Quantum Max Cut on a graph with 5 vertices and 8 edges, with weights

On 5 qubits, hᵢⱼ = (1 − SWAPᵢⱼ)/2 projects on a singlet. Bound the top eigenvalue λ of Σ w hᵢⱼ over the 8 edges:
w = 2 on 1–4, 2–4, 3–4, 4–5
w = 1 on 1–2, 1–5, 2–3, 3–5

Bounds are rounded outwards (lower ones down, upper ones up). Percentages come from the printed bounds, and the share of λ that the matching achieves is rounded down.

Any state's score bounds λ from below. A maximum cut, {1,2,3,5} | {4}, misses 1–2, 1–5, 2–3, 3–5, and scores 8/2 as a product state. Singlets on the matching 1–2, 3–4 leave 1/4 on the other edges, and score 3 + 9/4 = 5.25.

From above, a star of d edges has Σh ≤ (d+1)/2, so the positive parts of 2⟨h⟩ − 1 form a fractional matching. Its dual, yᵢ + yⱼ ≥ w with y = 3/2 on {4} and 1/2 on {1,2,3,5}, gives λ ≤ (12 + 3.5)/2 = 7.75.

Squares of Hermitian operators are nonnegative, and expand by h² = h and {hᵢⱼ, hᵢₖ} = (hᵢⱼ + hᵢₖ − hⱼₖ)/2. Images are under the 8 symmetries generated by (2 5) and (1 2)(3 5).
  (3 − 2(h₁₂ + h₁₄ + h₂₄))² = 9 − 6(h₁₂ + h₁₄ + h₂₄), weight 1, 4 images
The weighted sum is ≥ 0, with constant 4×9 = 36. Each coefficient of −h should reach 6w:
  1–2, 1–5, 2–3, 3–5: 6
  1–4, 2–4, 3–4, 4–5: 2×6 = 12
So λ ≤ 36/6 = 6.

An eigenstate of total spin 1/2 attains this, so λ = 6 exactly, and the stars are 29% off. At level k of a hierarchy, a semidefinite program finds the best sum of squares of degree-k polynomials in Paulis or swaps:
  Pauli level 1 (3 moments): λ ≤ 7.5001, 25% off
  swap level 1 (7 moments): λ ≤ 6.00001, <0.001% off

Total spin 5/2 scores 0. For each lower total spin S, the top eigenvalue, and its bound from swap level 1 with ⟨hS²⟩ = S(S+1)⟨h⟩ imposed:
  S = 3/2, irrep [4,1], dimension 5 − 1 = 4: 5; bound 5.001
  S = 1/2, irrep [3,2], dimension 10 − 5 = 5: 6; bound 6.001
Only S = 1/2 has a bound reaching λ.

By the printed squares alone, the matching achieves 5.25/6 ≥ 87.5% of λ.